Positive kernels for the spin-1 chain with XX couplings 4/(r + 1)² and short-range Ising bonds

Each site n ∈ ℤ has a spin Sₙ of length 1 (ħ = 1), and

H = Σₙ Σᵣ J(r) (SˣₙSˣₙ₊ᵣ + SʸₙSʸₙ₊ᵣ) + Σₙ [0.5 SᶻₙSᶻₙ₊₁],

with J(r) = 4/(r + 1)² for every r ≥ 1. Bound the ground-state energy per site, e, with no cut-off on the range.

Bounds are rounded outwards (lower ones down, upper ones up), and each term of a lower bound is rounded down. Gaps and percentages come from the printed numbers.

For a block of ℓ adjacent spins with total spin T, let Q(ℓ) = (Tˣ)² + (Tʸ)² ≥ 0. Summed over positions, it holds each pair at distance r < ℓ with weight 2(ℓ − r), and each [(Sˣₙ)² + (Sʸₙ)²] with weight ℓ. Since J = 1, 4/9, 1/4, 4/25, 1/9, 4/49, … is convex, the numbers a(ℓ) = [J(ℓ − 1) − 2J(ℓ) + J(ℓ + 1)]/2 are positive: a(4) = 37/1800, a(5) ≈ 0.00971, a(6) ≈ 0.00517, a(7) ≈ 0.00301, …. Per site, the sum of a(ℓ)Q(ℓ) over ℓ ≥ 4 is ½G(0) [(Sˣₙ)² + (Sʸₙ)²] + Σᵣ G(r) [SˣₙSˣₙ₊ᵣ + SʸₙSʸₙ₊ᵣ], where G equals J for r ≥ 3 and continues inwards along a straight line, G(2) = 17/50, G(1) = 43/100 and G(0) = 13/25. G is called a positive kernel because this operator is nonnegative.

Taking that operator out of H leaves J − G = 57/100 at r = 1 and 47/450 at r = 2, the short-range terms, and the self-energy −(13/50) [(Sˣₙ)² + (Sʸₙ)²]. This is the sum of the translates of

K = (57/200) (Sˣ₁Sˣ₂ + Sʸ₁Sʸ₂ + Sˣ₂Sˣ₃ + Sʸ₂Sʸ₃) + (47/450) (Sˣ₁Sˣ₃ + Sʸ₁Sʸ₃) + (1/4) (Sᶻ₁Sᶻ₂ + Sᶻ₂Sᶻ₃) − (13/150) [(Sˣ₁)² + (Sʸ₁)² + (Sˣ₂)² + (Sʸ₂)² + (Sˣ₃)² + (Sʸ₃)²],

and so at least K's lowest level per site. The sectors of K begin at −1.1240 for total Sᶻ = 0 (7 states), −1.099 for ±1 (6), −0.610 for ±2 (3) and 0.24 for ±3 (1). So e ≥ −1.124.

A matrix-product state of bond dimension 24, with blocks of over 49 spins bounded piecewise by Cauchy–Schwarz, gives e ≤ −1.021. It has ⟨Q(4)⟩ = 0.97, ⟨Q(5)⟩ = 1.17, ⟨Q(6)⟩ = 1.05, ⟨Q(7)⟩ = 1.16 and ⟨Q(12)⟩ = 1.16. Its Σ a(ℓ)⟨Q(ℓ)⟩ over 4 ≤ ℓ ≤ 49 is 0.0478, which is 46% of the gap from −1.021 down to −1.124.

Using only blocks with ℓ ≥ 6 gives G(0), …, G(4) ≈ 0.258503, 0.2290, 0.1995, 0.1701, 0.1406, so J − G ≈ 0.7710, 0.2449, 0.0799, 0.0194. Sharing each remaining term unevenly among its copies on five spins gives

K = 0.12 (Sˣ₁Sˣ₂ + Sʸ₁Sʸ₂) + 0.27 (Sˣ₂Sˣ₃ + Sʸ₂Sʸ₃) + 0.261 (Sˣ₃Sˣ₄ + Sʸ₃Sʸ₄) + 0.12 (Sˣ₄Sˣ₅ + Sʸ₄Sʸ₅) + 0.07 (Sˣ₁Sˣ₃ + Sʸ₁Sʸ₃) + 0.1049 (Sˣ₂Sˣ₄ + Sʸ₂Sʸ₄) + 0.07 (Sˣ₃Sˣ₅ + Sʸ₃Sʸ₅) + 0.03995 (Sˣ₁Sˣ₄ + Sʸ₁Sʸ₄) + 0.03995 (Sˣ₂Sˣ₅ + Sʸ₂Sʸ₅) + 0.0194 (Sˣ₁Sˣ₅ + Sʸ₁Sʸ₅) + 0.12 Sᶻ₁Sᶻ₂ + 0.13 Sᶻ₂Sᶻ₃ + 0.13 Sᶻ₃Sᶻ₄ + 0.12 Sᶻ₄Sᶻ₅ − 0.02 [(Sˣ₁)² + (Sʸ₁)²] − 0.04 [(Sˣ₂)² + (Sʸ₂)²] − 0.00465 [(Sˣ₃)² + (Sʸ₃)²] − 0.04465 [(Sˣ₄)² + (Sʸ₄)²] − 0.02 [(Sˣ₅)² + (Sʸ₅)²].

The lowest sectors of K begin at −1.0521 for total Sᶻ = 0, −1.0523 for ±1, −0.895 for ±2 and −0.647 for ±3. So e ≥ −1.0523 − 0.0003 (rounding of the couplings) = −1.0526.

Below, couplings that fit in a cluster are bounded by minimizing over density matrices with equal left and right marginals. The longer ones are each set to their least value, about −1.414 J(r), or absorbed in a kernel that equals J at those distances. It is the straight line, or an optimized one that may hold any squares of weighted sums of 25 adjacent spins. A gap is the distance to −1.021 as a fraction of |e| ≈ 1.021.

spins | ΣJ beyond the cluster | bond by bond | gap | straight line | gap | optimized | gap | its time
3 | 1.1 | −2.736 | 168% | −1.108 | 8.5% | −1.081 | 5.9% | 0.1 s
4 | 0.89 | −2.465 | 141% | −1.105 | 8.2% | −1.080 | 5.8% | 0.2 s
5 | 0.73 | −2.116 | 107% | −1.052 | 3.0% | −1.042 | 2.1% | 0.7 s

Altogether −1.042 ≤ e ≤ −1.021. The lower bound comes from the table's optimized entry for five spins, by a separate certificate that is not printed. On five spins the optimized kernel leaves a gap of 0.021, 52 times smaller than the 1.095 from bounding far bonds one by one. The kernels there, and the uncertified means of SˣₙSˣₙ₊ᵣ + SʸₙSʸₙ₊ᵣ, are:

r | J | straight-line G | optimized G | mean with the optimized G | in the trial state
0 | – | 0.26 | 0.24 | – | –
1 | 1.0 | 0.23 | 0.23 | −1.019 | −0.980
2 | 0.44 | 0.20 | 0.20 | 0.618 | 0.502
3 | 0.25 | 0.17 | 0.18 | −0.577 | −0.339
4 | 0.16 | 0.14 | 0.14 | 0.613 | 0.230